An exciton in an anisotropic sheet

The reduced masses along x and y are 1 and 5. In effective atomic units H = ½p_x² + 0.1p_y² − 1/r. Enclose E, the second level with even parity under x → −x and odd parity under y → −y, in the 2D continuum.

Bounds are rounded outwards (lower ones down, upper ones up). Gaps and percentages come from the printed numbers.

Lowering every inverse mass to 0.2 leaves a Coulomb level with n = 5/2, so E ≥ −1/(2·0.2·2.5²) ≥ −0.4000.

To prove E ≥ ε, show that H − ε has at most one negative eigenvalue. For a share t of the kinetic energy, write H − ε = [t(p² + λ²)/2 − 1/r] + W. The bracket is diagonal in the Sturmians, which are Coulomb functions with the common exponent λ and ⟨1/r⟩ = 1. Its entries are tλn − 1, with n = radial nodes + |m| + ½, so only the first few are negative. W is a sum of squares ‖Xψ‖². Projecting each Xψ on a few Sturmians can only lower it, and leaves a finite matrix (Bazley–Fox).

Take t = 0.2, λ = 1.7 and ε = −0.2891, so that W = 0.4p_x² + 0.0001. Drop the last term, which is positive. Let c₁ to c₁₂ be ψ's coefficients on (n, abs(m)) = (3/2, 1), (5/2, 1), (7/2, 1), (7/2, 3), (9/2, 1), (9/2, 3), (11/2, 1), (11/2, 3), (11/2, 5), (13/2, 1), (13/2, 3), (13/2, 5). The bracket is nonnegative on all others, and on these it gives
  −0.49c₁² − 0.15c₂² + 0.19c₃² + 0.19c₄² + 0.53c₅² + 0.53c₆² + 0.87c₇² + 0.87c₈² + 0.87c₉² + 1.21c₁₀² + 1.21c₁₁² + 1.21c₁₂².
Projected on n ≤ 11/2, the term in p_x² adds
  0.2514(c₁ + (65√3/207)c₂ − (7√6/207)c₃ − 1.497c₄ − (√10/23)c₅ − (2√70/23)c₆ − 0.2058c₇ − 0.4446c₈ − (5√21/207)c₁₀ − (√210/69)c₁₁)²
  + 0.3203(c₂ + (11√2/26)c₃ + 0.1545c₄ − (3√30/65)c₅ − (6√210/65)c₆ − (11√5/65)c₇ − 0.8175c₈ − (√7/13)c₁₀ − (3√70/65)c₁₁)²
  + 0.3596(c₃ + (√15/15)c₄ + (7√15/55)c₅ + (√105/55)c₆ − (√10/5)c₇ − (2√105/15)c₈ − (√14/11)c₁₀ − (6√35/55)c₁₁)²
  + 0.5818(c₄ + (9√7/77)c₆ − (√7/14)c₈ − (3√35/14)c₉ − (3√21/154)c₁₁ − 0.3822c₁₂)²
  + 0.3245(c₅ + (√7/7)c₆ − (√210/21)c₁₀ − (2√21/7)c₁₁)²
  + 0.5564(c₆ − (√3/6)c₁₁ − (√55/6)c₁₂)².
The sum has the diagonal −0.239, 0.245, 0.666, 1.37, 0.967, 1.91, 1.07, 1.83, 1.81, 1.42, 2.03, 2.15. Eliminating c₁₂ down to c₁ gives the pivots 2.15, 2.00, 1.34, 1.77, 1.70, 0.961, 1.55, 0.773, 1.01, 0.383, 0.019, −0.466. With only one negative pivot, E ≥ −0.2891.

Now every square is projected on n ≤ N + 1 and abs(m) ≤ max abs(m) + 1. The upper bound is Rayleigh–Ritz's on n ≤ N, with its own λ, and both are checked in interval arithmetic.
N | max abs(m) | functions | λ | t | lower | upper | gap/binding | seconds, given λ
5/2 | 2 | 2 | 1.8 | 0.19 | −0.310 | −0.200 | 0.42 | 0.06
7/2 | 3 | 4 | 1.7 | 0.19 | −0.306 | −0.216 | 0.34 | 0.04
11/2 | 5 | 9 | 1.7 | 0.18 | −0.275 | −0.250 | 0.096 | 0.06
15/2 | 7 | 16 | 2.5 | 0.084 | −0.2643 | −0.2584 | 0.023 | 0.06
21/2 | 10 | 30 | 2.5 | 0.083 | −0.26137 | −0.26060 | 0.0030 | 0.06
29/2 | 11 | 54 | 3 | 0.057 | −0.260958 | −0.260840 | 4.5e-4 | 0.07
41/2 | 13 | 98 | 4 | 0.032 | −0.260894 | −0.2608748 | 7.4e-5 | 0.09
57/2 | 16 | 168 | 4 | 0.032 | −0.2608811 | −0.26087880 | 8.8e-6 | 0.1
81/2 | 20 | 310 | 5 | 0.02 | −0.26087947 | −0.26087924 | 8.8e-7 | 0.4
The binding energy obeys 0.26087924 ≤ −E ≤ 0.26087947, and relative gaps use its lower end. The earlier lower bounds fall short of the best upper one by 53% (heaviest mass) and 11% (the worked projection).

At N = 41/2 and ε = −0.260894, W = 0.484p_x² + 0.084p_y² + 0.004894. Without the term in p_x², the bound is −0.67; without p_y², the bound is −0.94.

Keeping only the lowest angular momenta, at N = 41/2 and the same λ, with t searched afresh:
max abs(m) | its weight in ψ at N = 81/2 (uncertified) | lower | upper
1 | 0.9141 | −0.37 | −0.199
3 | 0.0748 | −0.276 | −0.248
5 | 0.0095 | −0.2632 | −0.2587
7 | 0.0014 | −0.26122 | −0.26052
9 | 1.9e-4 | −0.260939 | −0.260824

The best Ritz function's moments (uncertified) are ⟨1/r⟩ ≈ 0.522, ⟨x²⟩ ≈ 3.38, ⟨y²⟩ ≈ 5.49, ⟨p_x²⟩ ≈ 0.154 and ⟨p_y²⟩ ≈ 1.84.

Other levels, bounded the same way:
sector | level | lower | upper | level − E ≥ | ≤
even in x, even in y | 1 | −4.2011 | −4.1981 | −3.9403 | −3.9372
odd in x, even in y | 1 | −0.30861 | −0.30859 | −0.04774 | −0.04771
odd in x, odd in y | 1 | −0.15855 | −0.15854 | 0.10232 | 0.10234
even in x, odd in y | 1 | −0.68359 | −0.68358 | −0.42272 | −0.42270

Varying the mass along y:
mass along y | binding at least | at most
1.5 | 0.10840 | 0.10841
3.5 | 0.20227 | 0.20228
5 | 0.26087 | 0.26088
7 | 0.32978 | 0.32980